Casimir inequalities for a spin-½ Heisenberg branched chain with six sites and three pendant spins per cell

Each cell n ∈ ℤ has spins aₙ, bₙ, cₙ, dₙ, fₙ and gₙ of length ½ (ħ = 1), and

H = Σₙ [aₙ·bₙ + aₙ·cₙ + cₙ·fₙ + dₙ·fₙ + fₙ·gₙ + fₙ·aₙ₊₁].

Bound the ground-state energy per cell, e, in exact rationals by adding angular momenta.

Bounds and percentage ranges are rounded outwards (lower ends down, upper ends up), but a fraction's decimal after ≈ is rounded to the nearest. The gap and percentages come from the printed bounds.

Averaged over n, let x = ⟨aₙ·bₙ⟩, y = ⟨aₙ·cₙ⟩, z = ⟨cₙ·fₙ⟩, u = ⟨dₙ·fₙ + fₙ·gₙ⟩/2 and v = ⟨fₙ·aₙ₊₁⟩, so that e = x + y + z + 2u + v. A block here is two groups of spins, with one coupling inside each and one between them. The pairs in a group of total length A add up to [A(A + 1) − Σs(s + 1)]/2, and groups of lengths A ≥ B have a scalar product in [−B(A + 1), AB]. A block's lowest level, averaged over its images under the lattice's symmetries, is a linear inequality on the means, and a linear program combines these.

Single bonds give x ≥ −3/4, y ≥ −3/4, z ≥ −3/4, u ≥ −3/4 and v ≥ −3/4, so e ≥ −3/4 − 3/4 − 3/4 − 3/2 − 3/4 = −9/2 = −4.5.

Blocks of three spins:
- a₁·(b₁ + c₁) ≥ −½×(1 + 1), so x + y ≥ −1 (the last optimum had −3/2).
- a₂·(f₁ + b₂) ≥ −½×(1 + 1), so x + v ≥ −1 (was −3/2).
- a₂·(f₁ + c₂) ≥ −½×(1 + 1), so y + v ≥ −1 (was −3/2).
- f₁·(c₁ + d₁) ≥ −½×(1 + 1), so z + u ≥ −1 (was −3/2).
- f₁·(d₁ + g₁) ≥ −½×(1 + 1), so u ≥ −1/2 (was −3/4).
Then e = (1/2)(x + y) + (1/2)(x + v) + (1/2)(y + v) + (z + u) + u ≥ −1/2 − 1/2 − 1/2 − 1 − 1/2 = −3. An optimal point is x = −1/2, y = −1/2, z = −1/2, u = −1/2, v = −1/2.

Blocks of four spins:
- a₂·(f₁ + b₂ + c₂) ≥ −½×(3/2 + 1), so x + y + v ≥ −5/4 (was −3/2).
- f₁·(c₁ + d₁ + g₁) ≥ −½×(3/2 + 1), so z + 2u ≥ −5/4 (was −3/2).
Then e = (x + y + v) + (z + 2u) ≥ −5/4 − 5/4 = −5/2 = −2.5. An optimal point is x = −3/4, y = −1/4, z = −3/4, u = −1/4, v = −1/4. Such blocks of five or six gain nothing in x, y, z, u and v alone.

All two-group blocks of up to six among seven consecutive spins (ordered a₁, b₁, c₁, d₁, f₁, g₁, a₂, …), with 28 unknowns, stay at −5/2.

From above, take products of blocks in which two groups at full length are coupled to their least total spin. The projection theorem gives the moments, and a bond between blocks has their product. Periods of 1 and 2 cells were searched.
- Single spins, repeated every two cells: point a₁, f₁, b₂, c₂, d₂, g₂ up and b₁, c₁, d₁, g₁, a₂, f₂ down. Then x = −1/4, y = −1/4, z = −1/4, u = −1/4 and v = −1/4, so e ≤ −3/2 = −1.5.
- Pairs: nothing lower was found.
- Up to five spins, repeated every two cells: couple b₁ + c₁ (spin 1) with a₁ to total spin ½, pointing up, so that, for example, ⟨a₁·b₁⟩ = −1/2, ⟨bᶻ₁⟩ = 1/3 and ⟨aᶻ₁⟩ = −1/6; likewise d₁ + g₁ with f₁, pointing up; likewise b₂ + c₂ with a₂, pointing down; likewise d₂ + g₂ with f₂, pointing down. Then x = −1/2, y = −1/2, z = −1/18, u = −1/2 and v = −1/36, so e ≤ −25/12 ≈ −2.0833.

Numerically, locally translation-invariant density matrices on 11 spins certify e ≥ −2.350 (0.8 s for the best cluster tried), and a matrix-product state of bond dimension 32 certifies e ≤ −2.330 (1 s). The gap between the rational bounds −5/2 and −25/12 is 5/12, about 18% of |e| ≈ 2.330. By the numerical bounds, the rational lower bound's own error is 36 to 41% of that gap.

The matrix-product state has x = −0.530, y = −0.397, z = −0.317, u = −0.428 and v = −0.231 (uncertified). Its excess over −5/2 is the sum of each inequality's slack times its multiplier:

inequality | slack | multiplier | product
x + y + v ≥ −5/4 | 0.092 | 1 | 0.092
z + 2u ≥ −5/4 | 0.077 | 1 | 0.077

These products, from the rounded means, add up to 0.169.

With coupling J on the v bonds, e = x + y + z + 2u + Jv. Other blocks then matter too:
- f₁·(c₁ + d₁ + g₁ + a₂) ≥ −½×(2 + 1), so z + 2u + v ≥ −3/2.

J | optimal x, y, z, u, v | e ≥
0 to 2 | −1/4, −3/4, −1/4, −1/2, −1/4 | −9/4 − (1/4)J
2 to 4 | −1/4, −1/4, −1/4, −1/4, −3/4 | −5/4 − (3/4)J